Density-matrix conditions for an acyclic C₁₁H₁₃ non-Kekulé triradical in the Hubbard model

The molecule is C₁₁H₁₃, with the SMILES [CH2]C=CC(C=C[CH2])=CC([CH2])=C. Its 11 carbons, numbered in that order, have one π orbital each, and the 10 bonds are 1–2–…–7, 8–9–10, 4–8 and 9–11. The Hamiltonian is H = −t Σ hᵢⱼ + U Σ nᵢ↑nᵢ↓, where hᵢⱼ = Σσ (c†ᵢσ cⱼσ + h.c.) hops along a bond. Here t = 1 and U = 2, so energies are in units of t.

We bound E₀, the lowest energy of this finite lattice model with 11 π electrons and any spin, by minimizing ⟨H⟩ under conditions that every two-electron density matrix obeys. The dual solutions are verified in interval arithmetic.

Bounds are rounded outwards (lower ones down, upper ones up, after a tiny safety margin that can shift even round values). Gaps, gains and their percentages come from the printed numbers.

The Hückel levels are ±2.117, ±1.640, ±1.414, ±0.911 and 0 (three times), so 11 free electrons leave an open shell, with three in the three orbitals at 0. The best determinant found, with Sᶻ = 3/2, gives E₀ ≤ −7.617 and a Lanczos vector of spin 3/2 over 213,444 determinants gives E₀ ≤ −8.132, a correlation energy of 0.515.

Averaged over spin rotations and the four permutations of the atoms that preserve H, the one- and two-electron density matrices have 1495 distinct entries, which fix ⟨H⟩ and are tied by ⟨Σnᵢ⟩ = 11 and ⟨c†c(Σnᵢ − 11)⟩ = 0. Condition D asks for ⟨A†A⟩ ≥ 0 for every combination A of products cc, which gives blocks of 66 singlet and 55 triplet pairs. Alone, it lets all 55 electron pairs take the ground state of two electrons with the one-body terms divided by 10. That energy is at least −0.3833 for a singlet and −0.3757 for a triplet, so E₀ ≥ 55×(−0.3833) = −21.0815. This puts 9.05 electrons in one orbital.

Q does the same for c†c†, and G for c†c less a constant, with 121 charge and 121 spin operators. T1 and T2 ask for ⟨A†A + AA†⟩ ≥ 0 with A made of ccc or of c†cc, in which three-electron terms cancel. Here their terms lie on at most two atoms or on one of the 11 connected triples. Symmetry splits the blocks further.

conditions | largest block | seconds | E₀ ≥ | gap/correlation energy
DQ | 35 | 2.2 | −9.647 | 294%
DG | 59 | 7.4 | −8.401 | 52%
DQG | 59 | 9.7 | −8.360 | 44%
DQG + T1 | 64 | 11 | −8.286 | 30%
DQG + T2 terms within a bond | 59 | 11 | −8.360 | 44%
DQG + T2 terms on any two atoms | 163 | 15 | −8.277 | 28%
DQG + T1 + T2 | 199 | 21 | −8.230 | 19%
DQG at Sᶻ = ½, without the spin average | 117 | 120 | −8.340 | 40%

The optima found violate the missing conditions by these lowest eigenvalues, for A with a unit vector of coefficients over distinct products of spin orbitals.

optimum | Q (singlet, triplet) | G (charge, spin) | T1 (spin ½, 3/2) | T2 (spin ½, 3/2)
D | −4.3, −4.3 | −16, −41 | −3.4, −2.6 | −21, −20
DQ | imposed | −0.41, −0.30 | −0.068, −0.031 | −0.39, −0.37
DG | −0.054, −0.0045 | imposed | −0.047, −0.016 | −0.068, −0.020
DQG | imposed | imposed | −0.010, −0.015 | −0.019, −0.019
DQG + T1 | imposed | imposed | imposed | −0.014, −0.013

A most violated T2 operator at the DQG optimum has 1.6%, 97.8% and 0.6% of its weight on one, two and three atoms. Of the 0.130 that T1 and T2 gain together, T1 alone brings 57% and T2 within bonds 0%. Taking one block out of DQG lowers its unrounded bound by 0.216 for G's spin block, 0.082 for G's charge block, 0.039 for D's singlets, 0.039 for Q's singlets, 0.001 for D's triplets and 0.001 for Q's triplets. Some of the uncertified optimal moments compare with the symmetry-averaged trial state's as follows.

moment | DQ | DQG | all five | trial state
⟨n₁↑n₁↓⟩ | 0.065 | 0.114 | 0.122 | 0.127
⟨n₂↑n₂↓⟩ | 0.088 | 0.165 | 0.169 | 0.172
⟨n₃↑n₃↓⟩ | 0.067 | 0.131 | 0.144 | 0.152
⟨n₄↑n₄↓⟩ | 0.095 | 0.171 | 0.184 | 0.191
⟨n₈↑n₈↓⟩ | 0.066 | 0.123 | 0.137 | 0.146
⟨h₁₂⟩ | 1.467 | 1.413 | 1.423 | 1.446
⟨h₂₃⟩ | 1.068 | 1.104 | 1.099 | 1.087
⟨h₃₄⟩ | 0.971 | 1.007 | 1.018 | 1.019
⟨h₄₈⟩ | 1.086 | 1.054 | 1.074 | 1.067
⟨h₈₉⟩ | 0.850 | 0.946 | 0.961 | 0.940
⟨S₁·S₂⟩ | −0.807 | −0.378 | −0.359 | −0.362
⟨S₂·S₃⟩ | −0.497 | −0.232 | −0.217 | −0.203
⟨S₃·S₄⟩ | −0.398 | −0.192 | −0.185 | −0.173
⟨S₄·S₈⟩ | −0.488 | −0.205 | −0.203 | −0.191
natural occupation 5 | 1.000 | 1.000 | 1.001 | 1.000
natural occupation 6 | 1.000 | 1.000 | 1.000 | 1.000
natural occupation 7 | 1.000 | 1.000 | 0.999 | 1.000

As U varies, the first three rungs give these lower bounds.

U | best determinant | trial spin | E₀ ≤ | DQ | DG | DQG | last gap/correlation energy
−4 | −25.503 | 1/2 | −26.737 | −220.001 | −28.155 | −28.061 | 107%
1 | −9.800 | 3/2 | −9.949 | −10.593 | −10.043 | −10.026 | 52%
2 | −7.617 | 3/2 | −8.132 | −9.647 | −8.401 | −8.360 | 44%
4 | −4.657 | 3/2 | −5.599 | −8.375 | −6.130 | −6.067 | 50%
8 | −2.456 | 3/2 | −3.215 | −6.831 | −3.819 | −3.766 | 73%
16 | −1.244 | 3/2 | −1.677 | −5.152 | −2.121 | −2.101 | 98%